Frustrating spins 1/2 and 1 on a polyhedron of 6 triangles and 3 quadrilaterals

Sites 1, 4, 7 have spin s = 1; sites 2, 3, 5, 6, 8 have spin s = 1/2. H = Σ J Sᵢ·Sⱼ over 15 bonds:
J = 2 on 1–2, 1–5, 1–6, 2–4, 2–7, 4–5, 6–7
J = 1 on 2–3, 5–8, 6–8
J = x on 3–4, 3–7, 4–8, 5–6, 7–8
As x rises from 0, bound the first point x* at which the ground state's total spin changes.

Bounds are rounded outwards (lower ones down, upper ones up), and the intercepts and slopes of the states' lines are rounded up. Percentages come from the printed bounds.

Write H = A + xB. For x ≤ 0, Lieb–Mattis applies to the sublattices {1,3,4,7,8} and {2,5,6}, of spins 3×1 + 2×1/2 = 4 and 3×1/2 = 3/2, so S = 5/2. Let E be the lowest energy with S = 5/2, and F that of the other 5 sectors. Certified diagonalization (<0.1 s) gives, at x = 0:
S | multiplets | energy ≥ | slope ⟨B⟩ ≤
1/2 | 43 | −9.126 | −2.532
3/2 | 59 | −10.007 | −0.006
5/2 | 46 | −10.427 | 2.039
7/2 | 23 | −6.050 | 2.128
9/2 | 7 | −0.293 | 2.185
11/2 | 1 | 7.749 | 2.251

Split B into solvable pieces, with S(…) summing spins:
  S(3,8)·S(4,7) ≥ −1×(2 + 1) = −3
  S₅·S₆ ≥ −(1/2)×(1/2 + 1) = −0.75
So B ≥ −3 − 0.75 = −3.75. By Weyl, F ≥ −10.007 − 3.75x while E's state at x = 0 gives E ≤ −10.426 + 2.039x, so x* ≥ 0.419/5.789 ≥ 0.0723.

E and F are concave, so they lie above their chords and below their states' lines ⟨A⟩ + x⟨B⟩. The spin holds while one of E's lines is under F's chords, and has changed once one of F's lines is under E's chords. A coarse scan first finds the spin changed at x = 0.5, so start there.
x = 0.5: E ≥ −9.438 with line −10.387 + 1.901x, and F ≥ −10.419 (S = 1/2) with line −9.104 − 2.627x.
  −10.426 + 2.039x minus F's chord is −0.419 at 0 and 1.0125 at 0.5, so x* ≥ 0.5×0.419/1.4315 ≥ 0.146.
  S = 3/2's line from x = 0, −10.006 − 0.006x, minus E's chord is 0.421 at 0 and −0.571 at 0.5, so x* ≤ 0.5×0.421/0.992 ≤ 0.213.
x = 0.18: E ≥ −10.064 with line −10.423 + 2.002x, and F ≥ −10.022 (S = 3/2) with line −9.988 − 0.187x.
  [0, 0.18] is safe: at worst, at 0.18, −10.062 < −10.022.
  −10.423 + 2.002x minus F's chord is −0.04064 at 0.18 and 0.997 at 0.5, so x* ≥ 0.18 + 0.32×0.04064/1.03764 ≥ 0.1925.
  −9.988 − 0.187x minus E's chord is 0.04234 at 0.18 and −0.6435 at 0.5, so x* ≤ 0.18 + 0.32×0.04234/0.68584 ≤ 0.1998.
x = 0.205: E ≥ −10.0132 with line −10.4221 + 1.9954x, and F ≥ −10.0272 (S = 3/2) with line −9.9815 − 0.2223x.
  −10.4221 + 1.9954x minus F's chord is −0.040928 at 0.18 and 0.014157 at 0.205, so x* ≥ 0.18 + 0.025×0.040928/0.055085 ≥ 0.1985.
  −9.9815 − 0.2223x minus E's chord is 0.042486 at 0.18 and −0.0138715 at 0.205, so x* ≤ 0.18 + 0.025×0.042486/0.0563575 ≤ 0.1989.

So 0.1985 ≤ x* ≤ 0.1989. The width is 0.20% of the lower end, and Weyl's bound reached 36% of that end. To first order in x, S = 3/2 would cross at (−10.007 + 10.427)/(2.039 + 0.006) ≈ 0.205. Classical spins start to cant near 0.227. Further diagonalization finds a ground state with S = 3/2 at x = 0.2; S = 1/2 at x = 0.5, 1, 1.5, 2, 3 and 5; S = 3/2 at x = 10.